Quantum bond vibrations in a C₁₂H₈²⁺ skeleton with two five-membered rings and one six-membered ring

In a Su–Schrieffer–Heeger model without Coulomb terms, 10 π electrons in all, each of spin ½, move on 12 carbon atoms, bonded along 1–2–3–4–5–6–7–8–9–1, 4–8, 5–12–11–10–6. The one-electron matrix h has −t on each of the 14 bonds, and each t is the coordinate of its own untruncated oscillator, with the potential (t − 1)²/κ and the quantum ω. In units of an unstrained bond's hopping, κ = 1 and ω = 0.1. Enclose the ground energy E, counted from the free oscillators' zero-point energy.

Bounds are rounded outwards (lower ones down, upper ones up), and both terms of a bond's energy are rounded so as to lower it. The tables' gaps come from the printed numbers.

At t = 1, det(x + h) = x¹² − 14x¹⁰ + 71x⁸ − 4x⁷ − 163x⁶ + 24x⁵ + 170x⁴ − 42x³ − 65x² + 22x + 1. The occupied Hückel levels are −2.482, −1.878, −1.334, −1.189, −0.812, which before rounding give −15.391. A Lewis structure that doubles 1–9, 2–3, 4–8, 5–12, 6–7, at t = 2, gives E ≤ −5·3 = −15.

At any geometry the electrons' energy is at least −tr|X| − 2μ, with X = h − μ, and tr|X| ≤ tr(A + XA⁻¹X)/2 for every matrix A > 0. That is quadratic in the t's, so H lies above a set of softened harmonic oscillators. For μ = 0 and a diagonal A, each atom adds −A/2. A bond gains −ct², with c the mean of 1/A on its two atoms, and its ground energy is −c/(1 − κc) + (ω/2)(√(1 − κc) − 1).
A = 2.5, as in McClelland's bound, gives E ≥ −12·1.25 − 14(0.6667 + 0.0113) = −24.492. Better, take A = 2.4 on the eight atoms with two bonds and 2.8 on the four atoms with three bonds:
five bonds of type 2–2: c = 5/12, 1 − κc = 7/12, energy −0.7143 − 0.0119
six bonds of type 2–3: c = 65/168, 1 − κc = 103/168, energy −0.6311 − 0.0109
three bonds of type 3–3: c = 5/14, 1 − κc = 9/14, energy −0.5556 − 0.01
So E ≥ −(8·2.4 + 4·2.8)/2 − 5·0.7262 − 6·0.642 − 3·0.5656 = −24.3798.

From above, relaxing the bonds to t = 1 + κp, with p the bond order, moves the levels to −3.75, −2.95, −2.20, −1.87, −1.47, at an elastic cost of 4.566. From the unrounded levels, that determinant gives E ≤ −19.907, and mixing in states with one phonon and one electron–hole pair gives E ≤ −19.980 (40 ms). The unrounded levels' HOMO–LUMO gap goes from 0.356 to 1.013. The tables give upper minus lower bound relative to the upper bound's gain over Hückel, here 4.589. The choice A = |X|, with μ at the Fermi level, makes the inequality exact at one geometry. At the relaxed one its diagonal is 2.16, 2.22, 2.14, 2.44, 2.20, 2.38, 2.05, 2.41, 2.18, 2.03, 2.06, 2.12. The first two rows are worked above, and the last bound is a separate certificate with a full matrix A.
A | E ≥ | gap
a number | −24.492 | 98%
by number of bonds | −24.3798 | 96%
|X| with every t ≈ 1.55 | no bound: the oscillators are unstable | undefined
|X| at the relaxed geometry | no bound: the oscillators are unstable | undefined
optimized (90 ms) | −20.278 | 6.5%

The optimized A leaves frequencies of 0.17, 0.23, 0.36, 0.39, 0.42, 0.50, 0.56, 0.58, 0.59, 0.63, 0.69, 0.70, 0.72, 0.76 times ω. Against the determinant it loses 0.371, 9.4% of that in the potential's minimum and 90.6% in zero-point energy, while the phonon admixture gains 0.073. Uncertified:
bonds | Hückel p | relaxed t | mean t in the lower bound
1–2 | 0.61 | 1.59 | 1.60
1–9 | 0.61 | 1.64 | 1.63
2–3 | 0.69 | 1.71 | 1.67
3–4 | 0.52 | 1.52 | 1.54
4–5 | 0.58 | 1.61 | 1.55
4–8 | 0.42 | 1.40 | 1.40
5–6 | 0.22 | 1.09 | 1.18
5–12 | 0.50 | 1.52 | 1.52
6–7 | 0.65 | 1.66 | 1.62
6–10 | 0.65 | 1.68 | 1.61
7–8 | 0.47 | 1.46 | 1.48
8–9 | 0.65 | 1.65 | 1.61
10–11 | 0.44 | 1.44 | 1.49
11–12 | 0.69 | 1.71 | 1.65

one change | range of relaxed t | E ≥, relaxed A | E ≥, optimized A | E ≤ | gap
ω = 0.03 | as above | unstable | −20.034 | −19.930 | 2.3%
ω = 0.3 | as above | unstable | −20.896 | −20.101 | 17%
ω = 0.5 | as above | unstable | −21.443 | −20.201 | 26%
ω = 1 | as above | unstable | −22.642 | −20.395 | 45%
κ = 0.1 | 1.02 to 1.07 | −15.892 | −15.890 | −15.849 | 9.0%
κ = 0.2 | 1.04 to 1.14 | −16.387 | −16.384 | −16.307 | 8.4%
κ = 0.3 | 1.05 to 1.21 | −16.879 | −16.874 | −16.765 | 7.9%
κ = 1.2 | 1.08 to 1.86 | unstable | −21.260 | −20.902 | 6.5%
κ = 1.5 | 1.06 to 2.09 | unstable | −22.756 | −22.289 | 6.8%